Weighted clusters for the spin-1/2 XXZ model on a three-coordinated trigonal net, J = (0.3, 0.8, 1), Δ = −0.5

Spins 1/2 sit on an infinite three-coordinated trigonal net. Its 3D cell has twelve sites (A1 to A12), and A5(0,0,−1) is A5 shifted by (0,0,−1) cells. Each cell's 18 bonds form three symmetry classes:
class 1, J₁ = 0.3: A1–A4, A2–A5(0,0,−1), A3–A12, A6–A10(0,0,−1), A7–A11(1,0,−1), A8–A9 (making dimers)
class 2, J₂ = 0.8: A1–A2, A3–A7, A4–A5, A6–A8, A9–A10, A11–A12(−1,0,0) (making dimers)
class 3, J₃ = 1: A1–A7(−1,−1,−1), A2–A3, A4–A8(0,−1,0), A5–A6, A9–A11, A10–A12 (making dimers)
H = Σ J (SˣᵢSˣⱼ + SʸᵢSʸⱼ + Δ SᶻᵢSᶻⱼ) counts each bond once, with Δ = −0.5 and ħ = 1. Bound the ground-state energy per site, e.

Bounds are rounded outwards (lower ones down, upper ones up). Unless stated otherwise, gaps and percentages come from the printed numbers.

Let t₁, t₂, t₃ be the means of ⟨SˣSˣ + SʸSʸ⟩ over each class and z₁, z₂, z₃ those of ⟨SᶻSᶻ⟩ over each class. Then e = 0.15 t₁ + 0.4 t₂ + 0.5 t₃ − 0.075 z₁ − 0.2 z₂ − 0.25 z₃. One bond splits by its total Sᶻ, with levels −0.1125, 0.1875, −0.0375 in class 1; −0.3, 0.5, −0.1 in class 2; −0.375, 0.625, −0.125 in class 3. Term by term, e ≥ −(1/2) × 0.1125 − (1/2) × 0.3 − (1/2) × 0.375 > −0.3938.

Any state bounds e from above. These repeat a unit along the given cell vectors, perhaps with commuting or disjoint gates on top, so that interval arithmetic can evaluate them on the infinite lattice.
optimized unit | repeated by | e ≤
twelve unentangled spins | (1,0,0) (0,1,0) (0,0,1) | −0.2625 + 10⁻⁶
twelve spins with 18 commuting gates exp(−iθSᶻSᶻ), one a bond, in local axes | (1,0,0) (0,1,0) (0,0,1) | −0.2735
one 16-site and one 8-site cluster | (1,0,1) (0,1,1) (0,0,2) | −0.2743
one 16-site and one 8-site cluster joined by five 4-site gates | (1,0,0) (0,1,0) (0,0,2) | −0.2761

For Anderson's cluster bound, spread one cell's total couplings, 1.8 for t₁, 4.8 for t₂, 6 for t₃, −0.9 for z₁, −2.4 for z₂ and −3 for z₃, over the matching terms in a cluster, to make an operator W. Averaged over its symmetry copies, ⟨W⟩ = 12e in the ground state, so e ≥ λ/12 for its lowest eigenvalue λ. The weights can be tuned, and other terms added with weights that cancel over equivalent places, since neither changes that average. These are six of 50 clusters tried with tuned weights, each the best trade-off of bound and simplicity in its size range, except V, picked as a weaker contrast:
I, a class-2 bond with its four neighbours: A1, A2, A4, A5(0,0,−1), A3, A7(−1,−1,−1)
II, a class-2 bond with its four neighbours and two further sites: A1, A2, A4, A5(0,0,−1), A3, A7(−1,−1,−1), A7, A3(−1,−1,−1)
III, a class-2 bond with its four neighbours and four further sites: A1, A2, A4, A5(0,0,−1), A3, A7(−1,−1,−1), A6(0,0,−1), A8(0,−1,0), A7, A3(−1,−1,−1)
IV, a class-2 bond with its four neighbours and six further sites: A1, A2, A4, A5(0,0,−1), A3, A7(−1,−1,−1), A5, A4(0,0,−1), A6(0,0,−1), A8(0,−1,0), A7, A3(−1,−1,−1)
V, a class-3 bond with its four neighbours and six further sites: A1, A7(−1,−1,−1), A4, A11(0,−1,−2), A2, A3(−1,−1,−1), A5(0,0,−1), A12(−1,−1,−1), A5, A12(−1,−1,−2), A8(0,−1,0), A9(0,−1,−2)
VI, a class-2 bond with its four neighbours and eight further sites: A1, A2, A4, A5(0,0,−1), A3, A7(−1,−1,−1), A5, A4(0,0,−1), A12, A11(0,−1,−2), A6(0,0,−1), A8(0,−1,0), A7, A3(−1,−1,−1)

The table has certified lower bounds on e, with the number of free weights in brackets. The gap is from a row's best bound to the best trial state's energy, relative to that energy's magnitude, 0.2761.
cluster | sites | bonds by class | equal weights | tuned weights | added pair terms | added four-site terms | gap | seconds
I | 6 | 2+1+2 | −0.2952 | none free | none free | none free | 6.9% | <0.1
II | 8 | 2+3+2 | −0.2934 | −0.2895 (2) | −0.2893 (4) | −0.2893 (6) | 4.8% | 0.3
III | 10 | 2+3+4 | −0.3013 | −0.2871 (4) | −0.2861 (8) | not run | 3.6% | 0.6
IV | 12 | 2+5+4 | −0.2908 | −0.2854 (6) | −0.2847 (16) | not run | 3.1% | 2
V | 12 | 4+4+3 | −0.2961 | −0.2893 (6) | −0.2877 (16) | not run | 4.2% | 3
VI | 14 | 4+5+4 | −0.2916 | −0.2844 (8) | −0.2830 (24) | not run | 2.5% | 15
On VI, tuned weights close 46% of the gap from −0.2916 and added pair terms 9.0%. The 10 sites of III beat the 12 of V by 0.0016.

Number the sites of IV from 1 to 12. Each row's terms share its weight evenly.
for | terms | equal weight | mean in a ground state of that W | tuned weight
t₁ | 1–3, 2–4 | 1.8 | −0.247 | 1.8
t₂ | 1–2 | 0.96 | −0.252 | 3.1
t₂ | 3–7, 4–8 | 1.92 | −0.307 | 0.3
t₂ | 5–11, 6–12 | 1.92 | −0.347 | 1.4
t₃ | 1–6, 2–5 | 3 | −0.313 | 5.4
t₃ | 3–10, 4–9 | 3 | −0.356 | 0.6
z₁ | 1–3, 2–4 | −0.9 | −0.026 | −0.9
z₂ | 1–2 | −0.48 | −0.029 | −1.8
z₂ | 3–7, 4–8 | −0.96 | −0.063 | 0.1
z₂ | 5–11, 6–12 | −0.96 | −0.100 | −0.7
z₃ | 1–6, 2–5 | −1.5 | −0.071 | −2.9
z₃ | 3–10, 4–9 | −1.5 | −0.106 | −0.1
Equal weights let t₂ be −0.347 on 5–11 but −0.252 on the equivalent 1–2. Tuning gives these two terms the weights 0.70 and 3.1, and both means become −0.292 in a mixture of the tuned W's lowest states. For total Sᶻ = 0, 1, 2, 3, 4, W's lowest levels are −3.4242, −3.4076, −3.3455, −3.2087, −2.9721, and no other sector goes below the least of them. With these rounded weights, interval Cholesky factorization proves W ≥ −3.4242, so e ≥ −0.2854.

That optimum still tells apart operators that the lattice makes equivalent. Added terms equalize the sets (a) and (b) in turn, each the best of up to four tried, using four of the ten further free weights.
set | added terms | mean just before its turn | weight
(a) | SˣSˣ + SʸSʸ on 1–5, 2–6 | 0.264 | −0.6
(a) | SˣSˣ + SʸSʸ on 1–12, 2–11 | 0.260 | −0.8
(a) | SˣSˣ + SʸSʸ on 7–10, 8–9 | 0.284 | 1.4
(b) | Sᶻ₁Sᶻ₅, Sᶻ₂Sᶻ₆ | −0.023 | −0.7
(b) | Sᶻ₁Sᶻ₁₂, Sᶻ₂Sᶻ₁₁ | −0.022 | 0
(b) | Sᶻ₇Sᶻ₁₀, Sᶻ₈Sᶻ₉ | −0.015 | 0.7
The twelve earlier weights are now 1.8, 2.9, 2.1, −0.2, 2.9, 3.1, −0.9, −1.7, −1.4, 0.7, −0.6, −2.4. With this rounding, W ≥ −3.4164, so e ≥ −0.2847, a gain of 0.0007. With unrounded weights, the two steps bring 59% and 41% of the gain.

The best lower bound is the table's entry for VI with added pair terms, whose certificate isn't printed. So −0.2830 ≤ e ≤ −0.2761, which is 0.0136 to 0.0205 below the unentangled state's −0.2625. Quantum Monte Carlo on 1152 sites at temperature 1/40 gives an uncertified −0.2772 ± 0.0001, 84% of the way from the lower bound to the upper.
uncertified mean | optimum of cluster VI | best trial state | difference × coefficient in e
t₁ | −0.2405 | −0.2237 | 0.0025
t₂ | −0.2907 | −0.2819 | 0.0035
t₃ | −0.3202 | −0.3083 | 0.0060
z₁ | −0.0156 | −0.0035 | −0.0009
z₂ | −0.0501 | −0.0422 | −0.0016
z₃ | −0.0734 | −0.0625 | −0.0027
The last column adds up to 0.0068, which differs from cluster VI's gap of 0.0069 owing to rounding.

Retuning cluster IV, without added terms, at other values of Δ gives these bounds, beside some of its uncertified means:
Δ | e ≥ | z₁ | z₂ | z₃
−1.1 | −0.2888 | 0.25 | 0.25 | 0.25
−0.9 | −0.2655 | −0.02 | −0.03 | −0.04
−0.7 | −0.2740 | −0.02 | −0.04 | −0.06
−0.3 | −0.2994 | −0.03 | −0.06 | −0.10
−0.1 | −0.3157 | −0.03 | −0.06 | −0.11
0.3 | −0.3547 | −0.03 | −0.08 | −0.14
Used as a trial state at another Δ, the original ground state has energy e + (0.15 z₁ + 0.4 z₂ + 0.5 z₃)(Δ + 0.5), which can't be below that row's bound. Since e ≤ −0.2761, Δ = 0.3 gives 0.15 z₁ + 0.4 z₂ + 0.5 z₃ ≥ (−0.3547 + 0.2761)/0.8 ≥ −0.099 and Δ = −0.9 gives 0.15 z₁ + 0.4 z₂ + 0.5 z₃ ≤ (−0.2655 + 0.2761)/(−0.4) ≤ −0.026.